The Neumann gap of a polyomino of 16 squares

· A · · B ·
· C · D E ·
F G · H I J
K L M N O ·
· P · · · ·

With ∂ψ/∂n = 0 on the boundary of these 16 unit squares, the continuum −∇² has λ₁ = 0. Bound λ₂. Where does the comparison with a graph lose?

Bounds are rounded outwards (lower ones down, upper ones up). Widths come from the printed bounds.

Let m be the mean of ψ on a square. Over adjacent pairs, Σ(m − m′)² ≤ ∫|∇ψ|², and the variance within the squares is at most ∫|∇ψ|²/π². Adding the variances between and within them gives 1/λ₂ ≤ 1/a + 1/π², where a is the gap of the squares' graph Laplacian.

Dropping EI, FK and IO leaves a tree. Join every pair of squares by its path. By Cauchy–Schwarz, 16/a is at most the largest total length of the paths through one link.

link | smaller side | sizes | each side's summed distances to it | total length
MN | ACFGKLMP | 8, 8 | 17, 16 | 8×8 + 8×17 + 8×16 = 328
LM | ACFGKLP | 7, 9 | 10, 24 | 7×9 + 9×10 + 7×24 = 321
HN | BDEHIJ | 6, 10 | 9, 26 | 6×10 + 10×9 + 6×26 = 306
GL | ACFG | 4, 12 | 4, 35 | 4×12 + 12×4 + 4×35 = 236
DH | BDE | 3, 13 | 3, 39 | 3×13 + 13×3 + 3×39 = 195
DE | BE | 2, 14 | 1, 52 | 2×14 + 14×1 + 2×52 = 146
CG | AC | 2, 14 | 1, 48 | 2×14 + 14×1 + 2×48 = 138
HI | IJ | 2, 14 | 1, 42 | 2×14 + 14×1 + 2×42 = 126
BE | B | 1, 15 | 0, 66 | 15 + 66 = 81
AC | A | 1, 15 | 0, 62 | 15 + 62 = 77
IJ | J | 1, 15 | 0, 56 | 15 + 56 = 71
FG | F | 1, 15 | 0, 50 | 15 + 50 = 65
KL | K | 1, 15 | 0, 42 | 15 + 42 = 57
LP | P | 1, 15 | 0, 42 | 15 + 42 = 57
NO | O | 1, 15 | 0, 40 | 15 + 40 = 55

So a ≥ 2/41 and λ₂ ≥ 0.0485. The full Laplacian has the diagonal (1, 1, 2, 2, 3, 2, 3, 3, 4, 1, 2, 4, 2, 3, 2, 1). With 0.0858 taken off it, the pivots are 0.914, 0.914, 0.820, 1.91, 1.30, 1.91, 1.17, 2.18, 2.24, 0.468, 1.16, 1.26, 1.12, 1.20, −0.980, 0.0020. Only O's is negative, so a > 0.0858 and λ₂ ≥ 0.0850. From above, try a bilinear ψ with these corner values:

  ·  23  23   · −19 −19   ·
  ·  22  22 −16 −17 −18   ·
 17  17  18 −14 −15 −16 −16
 16  15  10  −6 −12 −15 −17
 15  13   8  −2 −11 −13   ·
  ·  11  12   ·   ·   ·   ·

Summed from A to P, ∫|∇ψ|² = (6 + 16 + 124 + 30 + 30 + 16 + 210 + 280 + 52 + 10 + 28 + 174 + 1056 + 384 + 52 + 66)/6 = 1267/3, ∫ψ² = (18228 + 11998 + 14104 + 8664 + 9816 + 9514 + 8196 + 5104 + 7594 + 9220 + 7846 + 4848 + 744 + 2352 + 5878 + 4380)/36 = 64243/18 and ∫ψ = 1/4. Without its mean, ψ gives λ₂ ≤ 0.119. On triangles of diameter h, Crouzeix–Raviart elements with Liu's correction, and conforming linear ones, give these lower and upper bounds:

h | edges | lower | upper | width/upper | time
1 | 110 | 0.093 | 0.120 | 23% | 10 ms
1/2 | 412 | 0.100 | 0.111 | 9.9% | 20 ms
1/4 | 1592 | 0.1032 | 0.1075 | 4.0% | 40 ms
1/8 | 6256 | 0.1045 | 0.1062 | 1.6% | 0.3 s (also bounding λ₃ to λ₆)

Test each step on an accurate normalized trial state, of energy 0.1053 (uncertified). Its Σ(m − m′)² is 0.0866, which is 82% of that energy. Its means carry 99.2% of the norm, and their Rayleigh quotient on the graph is 0.0873, against a ≈ 0.0859. The largest jumps in m are 0.17 at MN, 0.16 at LM, 0.076 at HN and 0.075 at NO.